Bounds on the magnetization curve of the spin-1/2 Heisenberg antiferromagnet on the simplex-decorated hyperhoneycomb lattice, J = (1, 1, 1/4, 2/3)

Spins 1/2 sit on the infinite hyperhoneycomb lattice with every site replaced by a fully connected group of sites, one for each of its bonds. Its 3D cell has twelve sites (A1 to A8, B1 to B4), and B4(0,0,−1) is B4 shifted by (0,0,−1) cells. Each cell's 18 bonds form four symmetry classes:
class 1, J₁ = 1: A1–B1, A2–B2, A3–B1, A4–B3, A5–B3, A6–B4, A7–B2, A8–B4 (making three-site paths)
class 2, J₂ = 1: A1–A3, A2–A7, A4–A5, A6–A8 (making dimers)
class 3, J₃ = 1/4: B1–B3, B2–B4(0,0,−1) (making dimers)
class 4, J₄ = 2/3: A1–A2, A3–A7(0,1,0), A4–A6, A5–A8(−1,0,0) (making dimers)
H = Σ J Sᵢ·Sⱼ − h Σ Sᶻᵢ counts each bond once, with ħ = 1. Bound the ground-state energy per site e at every h ≥ 0, and the field h* at which all spins become polarized.

Decimal bounds and ranges are rounded outwards (lower ends down, upper ends up). Gaps and the trial energy's size come from the rounded bounds.

Let c₁, c₂, c₃, c₄ be the mean of ⟨S·S⟩ over each class, and m that of ⟨Sᶻ⟩, which by site letter is m = (2/3)m(A) + (1/3)m(B). Then e = (2/3)c₁ + (1/3)c₂ + (1/24)c₃ + (2/9)c₄ − hm. A piece with total spin T has Tᶻ ≤ T, so any rising line under its levels, plotted against T, is an operator inequality in Tᶻ. Averaged over the piece's symmetry copies, it holds for these means in any state. S₁, S₂, … are a piece's spins as listed, and a sum of spins shares its letter with its quantum number.

The bond A1–B1 has levels −3/4, 1/4 at T = 0, 1, so c₁ ≥ max[−3/4, m(A) + m(B) − 3/4].
The bond A1–A3 likewise gives c₂ ≥ max[−3/4, 2m(A) − 3/4].
The bond B1–B3 likewise gives c₃ ≥ max[−3/4, 2m(B) − 3/4].
The bond A1–A2 likewise gives c₄ ≥ max[−3/4, 2m(A) − 3/4].
(a) On the triangle {A1, A3, B1}, T = S₁+S₂+S₃ gives S₁·S₂ + S₁·S₃ + S₂·S₃ = (1/2)T(T+1) − 9/8. Its lowest level for each T is −3/4, 3/4 at T = 1/2, 3/2, and Tᶻ averages to 2m(A) + m(B). So
  2c₁ + c₂ ≥ max[−3/4, 3m(A) + (3/2)m(B) − 3/2].
(b) On the tailed triangle {A1, A2, A3, B1}, K = S₃+S₄, L = S₂+K and T = S₁+L give 2S₁·L + S₃·S₄ = T(T+1) − L(L+1) + (1/2)K(K+1) − 3/2. Its lowest level for each T is −9/4, −9/4, 7/4 at T = 0, 1, 2, and Tᶻ averages to 3m(A) + m(B). So
  3c₁ + 2c₂ + 2c₄ ≥ max[−9/4, 12m(A) + 4m(B) − 25/4].

Minimizing e under these, with c₁ ≤ 1/4, c₂ ≤ 1/4, c₃ ≤ 1/4, c₄ ≤ 1/4, |m(A)| ≤ 1/2 and |m(B)| ≤ 1/2, gives a broken line:
h | optimal c₁, c₂, c₃, c₄ | optimal m(A), m(B) | e ≥
0 to 1/4 | −1/2, 1/4, −3/4, −5/8 | 1/16, 0 | −121/288 − (1/24)h
1/4 to 5/12 | −1/2, 1/4, −3/8, −5/8 | 1/16, 3/16 | −233/576 − (5/48)h
5/12 to 17/12 | −7/20, −1/20, −3/20, −11/20 | 1/10, 3/10 | −109/288 − (1/6)h
17/12 to 13/6 | −7/36, −7/36, 1/4, −23/36 | 1/18, 1/2 | −845/2592 − (11/54)h
above 13/6 | 1/4, 1/4, 1/4, 1/4 | 1/2, 1/2 | 91/288 − (1/2)h
As e is concave in h, and its slope is at least −1/2, only the corners need proof, each by a positive combination of the inequalities:
  h = 0: e = (1/18)(−c₂) + (1/24)c₃ + (1/6)(2c₁ + c₂) + (1/9)(3c₁ + 2c₂ + 2c₄) ≥ −1/72 − 1/32 − 1/8 − 1/4 = −121/288
  h = 1/4: e = (5/144)(−c₂) + (1/24)(c₃ − 2m(B)) + (1/12)(c₄ − 2m(A)) + (11/48)(2c₁ + c₂) + (5/72)(3c₁ + 2c₂ + 2c₄) ≥ −5/576 − 1/32 − 1/16 − 11/64 − 5/32 = −31/72
  h = 5/12: e = (1/18)(c₁ − m(A) − m(B)) + (1/24)(c₃ − 2m(B)) + (1/9)(c₄ − 2m(A)) + (2/9)(2c₁ + c₂) + (1/18)(3c₁ + 2c₂ + 2c₄) ≥ −1/24 − 1/32 − 1/12 − 1/6 − 1/8 = −43/96
  h = 17/12: e = (1/18)(c₁ − m(A) − m(B)) + (1/24)(c₃ − 2m(B)) + (1/9)(c₄ − 2m(A)) + (1/9)(4c₁ + 2c₂ − 6m(A) − 3m(B)) + (1/18)(3c₁ + 2c₂ + 2c₄) ≥ −1/24 − 1/32 − 1/12 − 1/3 − 1/8 = −59/96
  h = 13/6: e = (5/36)(−m(B)) + (1/24)(c₃ − 2m(B)) + (2/9)(c₄ − 2m(A)) + (1/6)(4c₁ + 2c₂ − 6m(A) − 3m(B)) ≥ −5/72 − 1/32 − 1/6 − 1/2 = −221/288

Trial states give upper bounds. In the cone state the spins have azimuth 0° at A1, 180° at A2, 120° at A3, 180° at A4, 300° at A5, 0° at A6, 300° at A7, 120° at A8, 240° at B1, 60° at B2, 60° at B3, 240° at B4 in every cell, and one polar angle θ. So e ≤ −(55/288) sin²θ + (91/288) cos²θ − (1/2)h cos θ, which is least at cos θ = (36/73)h, up to 1.
State 1 has each class-2 bond at its lowest level with T = Tᶻ = 0, and the other spins up: c₁ = 0, c₂ = −3/4, c₃ = 1/4, c₄ = 0 and m = 1/6, so e ≤ −23/96 − (1/6)h.
State 2 has all spins up: c₁ = 1/4, c₂ = 1/4, c₃ = 1/4, c₄ = 1/4 and m = 1/2, so e ≤ 91/288 − (1/2)h.

The pieces are added one at a time below. Gaps are relative to 0.239, the size of the trial energy at h = 0. The last column is what the inequalities allow once e is at most the trial energy, before that is rounded.
h | e ≥ from bonds | with (a) | with (b) | e ≤ | gap | m over its saturated value
0 | −0.948 | −0.448 | −0.421 | −0.239 (state 1) | 76% | ≤ 0.49
0.5 | −0.948 | −0.490 | −0.462 | −0.322 (state 1) | 59% | ≤ 0.54
1 | −0.948 | −0.573 | −0.546 | −0.406 (state 1) | 59% | ≤ 0.62
1.5 | −0.948 | −0.657 | −0.632 | −0.489 (state 1) | 60% | 0.09 to 0.84
2 | −0.948 | −0.740 | −0.734 | −0.684 (cone) | 21% | 0.29 to 1.00

Above h = 13/6 the lower bound equals the polarized state's energy, so h* ≤ 13/6 < 2.167. The cone is lower than that state up to h = 73/36. Small tilts εu, with u = 0, 0, 0, −1, 1, 1, 0, −1, 0, 0, 0, 0 on A1, A2, A3, A4, A5, A6, A7, A8, B1, B2, B3, B4, do better. As Σ(uᵢ − uⱼ)² is 4, 8, 0 and 8 by class, they change a cell's energy by ε²/2 times hΣSᵢuᵢ² − ΣJSᵢSⱼ(uᵢ − uⱼ)² = 2h − 13/3, which is negative for h < 13/6. So h* = 13/6 exactly.